Casimir inequalities for a spin-(1, ½, ½, ½, 1) Heisenberg strip with five sites, two triangles, one square and one pendant spin per cell

Each cell n ∈ ℤ has spins aₙ, bₙ, cₙ, dₙ and fₙ of lengths 1, ½, ½, ½ and 1 (ħ = 1), and

H = Σₙ [aₙ·bₙ + bₙ·fₙ + aₙ·cₙ + cₙ·fₙ + bₙ·cₙ + bₙ·dₙ + cₙ·aₙ₊₁ + fₙ·cₙ₊₁].

Bound the ground-state energy per cell, e, in exact rationals by adding angular momenta.

Bounds and percentage ranges are rounded outwards (lower ends down, upper ends up), but a fraction's decimal after ≈ is rounded to the nearest. The gap and percentages come from the printed bounds.

Averaged over n, let x = ⟨aₙ·bₙ + bₙ·fₙ⟩/2, y = ⟨aₙ·cₙ + cₙ·fₙ⟩/2, z = ⟨bₙ·cₙ⟩, u = ⟨bₙ·dₙ⟩ and v = ⟨cₙ·aₙ₊₁ + fₙ·cₙ₊₁⟩/2, so that e = 2x + 2y + z + u + 2v. A block here is two groups of spins, with one coupling inside each and one between them. The pairs in a group of total length A add up to [A(A + 1) − Σs(s + 1)]/2, and groups of lengths A ≥ B have a scalar product in [−B(A + 1), AB]. A block's lowest level, averaged over its images under the lattice's symmetries, is a linear inequality on the means, and a linear program combines these.

Single bonds give x ≥ −1, y ≥ −1, z ≥ −3/4, u ≥ −3/4 and v ≥ −1, so e ≥ −2 − 2 − 3/4 − 3/4 − 2 = −15/2 = −7.5.

Blocks of three spins:
- b₁·(a₁ + f₁) ≥ −½×(2 + 1), so x ≥ −3/4 (the last optimum had −1).
- With b₁ + c₁ of length 0 or 1, a₁·(b₁ + c₁) + 2 b₁·c₁ is at least 0 − 3/2 = −3/2 or −2 + 1/2 = −3/2, so x + y + 2z ≥ −3/2 (was −7/2).
- b₁·(a₁ + d₁) ≥ −½×(3/2 + 1), so x + u ≥ −5/4 (was −7/4).
- c₁·(a₁ + f₁) ≥ −½×(2 + 1), so y ≥ −3/4 (was −1).
- c₂·(f₁ + a₃) ≥ −½×(2 + 1), so v ≥ −3/4 (was −1).
Then e = (1/2)x + (1/2)(x + y + 2z) + (x + u) + (3/2)y + 2v ≥ −3/8 − 3/4 − 5/4 − 9/8 − 3/2 = −5. An optimal point is x = −3/4, y = −3/4, z = 0, u = −1/2, v = −3/4.

Blocks of four spins:
- With b₁ + c₁ of length 0 or 1, (a₁ + f₁)·(b₁ + c₁) + 3 b₁·c₁ is at least 0 − 9/4 = −9/4 or −3 + 3/4 = −9/4, so 2x + 2y + 3z ≥ −9/4 (was −3).
- b₁·(a₁ + d₁ + f₁) ≥ −½×(5/2 + 1), so 2x + u ≥ −7/4 (was −2).
- c₁·(a₁ + f₁ + a₂) ≥ −½×(3 + 1), so 2y + v ≥ −2 (was −9/4).
- c₂·(f₁ + a₂ + a₃) ≥ −½×(3 + 1), so y + 2v ≥ −2 (was −9/4).
Then e = (1/3)(2x + 2y + 3z) + (2/3)(x + u) + (1/3)(2x + u) + (2/9)(2y + v) + (8/9)(y + 2v) ≥ −3/4 − 5/6 − 7/12 − 4/9 − 16/9 = −79/18 ≈ −4.3889. An optimal point is x = −1/2, y = −2/3, z = 1/36, u = −3/4, v = −2/3.

Blocks of five spins:
- c₂·(f₁ + a₂ + f₂ + a₃) ≥ −½×(4 + 1), so y + v ≥ −5/4 (was −4/3).
Then e = (1/3)(2x + 2y + 3z) + (2/3)(x + u) + (1/3)(2x + u) + (2/3)(y + v) + (2/3)(y + 2v) ≥ −3/4 − 5/6 − 7/12 − 5/6 − 4/3 = −13/3 ≈ −4.3333. An optimal point is x = −1/2, y = −1/2, z = −1/12, u = −3/4, v = −3/4. Such blocks of six gain nothing in x, y, z, u and v alone.

All two-group blocks of up to six among seven consecutive spins (ordered a₁, b₁, c₁, d₁, f₁, a₂, …), with 21 unknowns, give e ≥ −4.0542 from 15 inequalities, a separate certificate that is not printed.

From above, take products of blocks in which two groups at full length are coupled to their least total spin. The projection theorem gives the moments, and a bond between blocks has their product. Periods of 1 and 2 cells were searched.
- Single spins, repeated every cell: point a₁, d₁, f₁ up and b₁, c₁ down. Then x = −1/2, y = −1/2, z = 1/4, u = −1/4 and v = −1/2, so e ≤ −3.
- Pairs: nothing lower was found.
- Up to five spins, repeated every cell: couple a₁ + d₁ + f₁ (spin 5/2) with b₁ to total spin 2, pointing up, so that, for example, ⟨b₁·d₁⟩ = −7/20, ⟨a₁·b₁⟩ = −7/10, ⟨dᶻ₁⟩ = 7/15, ⟨aᶻ₁⟩ = 14/15 and ⟨bᶻ₁⟩ = −1/3; point c₁ down. Then x = −7/10, y = −7/15, z = 1/6, u = −7/20 and v = −7/15, so e ≤ −69/20 = −3.45.

Numerically, locally translation-invariant density matrices on 9 spins certify e ≥ −3.991 (1 s for the best cluster tried), and a matrix-product state of bond dimension 32 certifies e ≤ −3.929 (1 s). The gap between the rational bounds −4.0542 (from all two-group blocks) and −69/20 is 0.604, about 15% of |e| ≈ 3.929. By the numerical bounds, the rational lower bound's own error is 10 to 21% of that gap.

The matrix-product state has x = −0.651, y = −0.595, z = 0.192, u = −0.412 and v = −0.609 (uncertified). Its excess over −13/3 is the sum of each inequality's slack times its multiplier:

inequality | slack | multiplier | product
2x + 2y + 3z ≥ −9/4 | 0.334 | 1/3 | 0.111
x + u ≥ −5/4 | 0.187 | 2/3 | 0.125
2x + u ≥ −7/4 | 0.036 | 1/3 | 0.012
y + v ≥ −5/4 | 0.046 | 2/3 | 0.031
y + 2v ≥ −2 | 0.187 | 2/3 | 0.125

These products, from the rounded means, add up to 0.404.

With coupling J on the v bonds, e = 2x + 2y + z + u + 2Jv. Leaving out the uncoupled pairs, the inequalities above give:

J | optimal x, y, z, u, v | e ≥
0 to 2/3 | −1/2, −3/4, 1/12, −3/4, −1/2 | −19/6 − J
2/3 to 4 | −1/2, −1/2, −1/12, −3/4, −3/4 | −17/6 − (3/2)J